Contact forces on a line: energy bounds for AAAABC with masses 1 : 6 : 1

Particles on a continuous line, at zero total momentum, have H = Σpᵢ²/2mᵢ − Σgᵢⱼ δ(xᵢ − xⱼ), with ħ = 1, masses m_A = 1, m_B = 6 and m_C = 1, and couplings g_AA = 0, g_AB = 1, g_AC = 3 and g_BC = −1. Like particles are bosons. Bound the bottom E of the spectrum of AAAABC, and test its stability.

Bounds given as decimals are rounded outwards (lower ones down, upper ones up), and decimal values of ε down. Percentages come from the printed numbers.

Pairs. If the kinetic energy is shared out as Σaᵢⱼpᵢⱼ², with pᵢⱼ conjugate to xᵢ − xⱼ, each attractive pair contributes at least −g²/4a. With μ the reduced mass, the naive a = 1/(10μ) drops the pairs' overall motion, and Hall and Post's a = (mᵢ + mⱼ)/(2μΣm) does not. Their optimized version also mixes spectators' momenta into each pᵢⱼ (particles are numbered alphabetically). Percentages are gaps to the best upper bound, relative to its size.
The attractive pairs AB and AC get a = (7/60, 1/5) and E ≥ 4 × (−15/7) + 4 × (−45/4) = −375/7 (317%), or a = (49/132, 2/11) and E ≥ 4 × (−33/49) + 4 × (−99/8) = −5115/98 (306%). With p₁₅ = (p₁ − p₅)/2 − (14/61)(p₂ + p₃ + p₄) − (29/244)p₆ and p₁₆ = (p₁ − p₆)/2 − (27/124)(p₂ + p₃ + p₄) − (27/248)p₅, the shares can be a = (0.2358, 0.7268), rounded down, and E ≥ −16.63 (29%).

Orderings. Cut space into the orderings of the particles, and split each contact's g into shares y and y′ for the two orderings that meet there. In one ordering, give the particles numbers u that step up by y from left to right. Completing the squares |∂ᵢΨ + 2mᵢuᵢΨ|², with Σmu shifted to 0, absorbs those shares and leaves the energy ε = −2[Σmu² − (Σmu)²/Σm], so E ≥ min ε. One choice is y = g/2. Another is Barta's, 2mᵢuᵢ = −∂ᵢ ln ψ for ψ = exp(−Σκᵢⱼ|xᵢ − xⱼ|) with κ = μg, and then ε is ψ's local energy. Mirror images are counted together.
Here κ = 0 (AA), 6/7 (AB), 3/2 (AC) and −6/7 (BC).
ordering | ε for y = g/2 | 2mu from ψ | its ε
AAAABC | −15/11 | −33/14, −33/14, −33/14, −33/14, 30/7, 36/7 | −2535/98
AAAACB | −69/11 | −33/14, −33/14, −33/14, −33/14, 48/7, 18/7 | −3447/98
AAABAC | −108/11 | −33/14, −33/14, −33/14, 18/7, −9/14, 36/7 | −2187/98
AAABCA | −42/11 | −33/14, −33/14, −33/14, 18/7, 15/7, 33/14 | −684/49
AAACAB | −564/11 | −33/14, −33/14, −33/14, 27/7, 9/14, 18/7 | −810/49
AAACBA | −69/11 | −33/14, −33/14, −33/14, 27/7, 6/7, 33/14 | −912/49
AABAAC | −102/11 | −33/14, −33/14, 6/7, −9/14, −9/14, 36/7 | −1887/98
AABACA | −324/11 | −33/14, −33/14, 6/7, −9/14, 15/7, 33/14 | −534/49
AABCAA | −60/11 | −33/14, −33/14, 6/7, −6/7, 33/14, 33/14 | −1131/98
AACAAB | −438/11 | −33/14, −33/14, 6/7, 9/14, 9/14, 18/7 | −675/98
AACABA | −476/11 | −33/14, −33/14, 6/7, 9/14, 6/7, 33/14 | −879/98
ABAAAC | −92/11 | −33/14, −6/7, −9/14, −9/14, −9/14, 36/7 | −1635/98
ABAACA | −302/11 | −33/14, −6/7, −9/14, −9/14, 15/7, 33/14 | −408/49
ACAAAB | −276/11 | −33/14, −15/7, 9/14, 9/14, 9/14, 18/7 | −306/49
BAAAAC | −78/11 | −18/7, −9/14, −9/14, −9/14, −9/14, 36/7 | −1431/98
Halving is limited by AAACAB, where u = (0, 0, 0, 3/2, 3, 7/2) and E ≥ −2[339/4 − (51/2)²/11] = −564/11 (299%). Barta's choice is limited by AAAACB, and gives E ≥ −3447/98 (174%).

Best shares. Maximizing min ε, with y + y′ ≥ g at each contact, is a convex problem, whose solution is rounded here. The last column compares its multipliers with the orderings' probabilities in the best one-term trial state, each rounded so that they add up to 1.
ordering | y | ε | probability
AAAABC | 0, 0, 0, 1.33, 1.11 | −13.40 | 0.023 / 0.021
AAAACB | 0, 0, 0, 2.88, −2.11 | −13.48 | 0.064 / 0.028
AAABAC | 0, 0, 1.1, −0.33, 2.14 | −13.43 | 0.047 / 0.035
AAABCA | 0, 0, 1.31, 0.47, 0.86 | −13.46 | 0.061 / 0.064
AAACAB | 0, 0, 1.9, 0.12, −0.36 | −13.42 | 0.055 / 0.057
AAACBA | 0, 0, 2.42, −1.47, 1.36 | −13.44 | 0.098 / 0.076
AABAAC | 0, 0.98, −0.1, 0, 2.29 | −13.48 | 0.067 / 0.050
AABACA | 0, 1.19, −0.31, 1.29, 0.71 | −13.49 | 0.087 / 0.092
AABCAA | 0, 1.34, −0.5, 1.71, 0 | −13.44 | 0.091 / 0.092
AACAAB | 0, 1.1, 1.1, 0, −0.26 | −13.53 | 0.059 / 0.081
AACABA | 0, 1.39, 0.58, −0.34, 1.26 | −13.50 | 0.093 / 0.110
ABAAAC | 0.89, 0.02, 0, 0, 2.47 | −13.49 | 0.068 / 0.059
ABAACA | 1.08, −0.19, 0, 1.61, 0.53 | −13.46 | 0.090 / 0.110
ACAAAB | 0.35, 1.9, 0, 0, −0.08 | −13.53 | 0.056 / 0.081
BAAAAC | 0.11, 0, 0, 0, 2.65 | −13.48 | 0.041 / 0.044
So E ≥ −13.53, and with six decimals in y, E ≥ −13.47 (4.7%, 0.1 s).

Upper bounds. The state exp(−Σ c × gap between neighbours) is continuous if each rate c depends only on the two groups that the gap separates, and an ordering then has weight Π1/c, as does its mirror image.
Barta's ψ has c = 33/14 (A|AAABC), 18/7 (B|AAAAC), 36/7 (C|AAAAB), 33/7 (AA|AABC), 45/14 (AB|AAAC), 9/2 (AC|AAAB), 66/7 (BC|AAAA), 99/14 (AAA|ABC) and 27/7 (AAB|AAC), and the weighted mean of its ε gives E ≤ −12.14. Rates (2.6, 3.5, 4.8, 5, 4.2, 5, 8.4, 6.9, 4.8) give −12.69, and a sum of six such terms gives −12.86 (12 s).

Result. The same method bounds the fragments, whose energies are the break-up thresholds. For the whole cluster, −13.47 ≤ E ≤ −12.86. The thresholds obey E(AAAAC) ≥ −10.51, E(AAABC) ≥ −9.46, E(AAAC) + E(AB) ≥ −8.03 and E(AABC) + E(AA) ≥ −5.79, and the rest are no lower than the last, so AAAABC is stable by at least 2.3.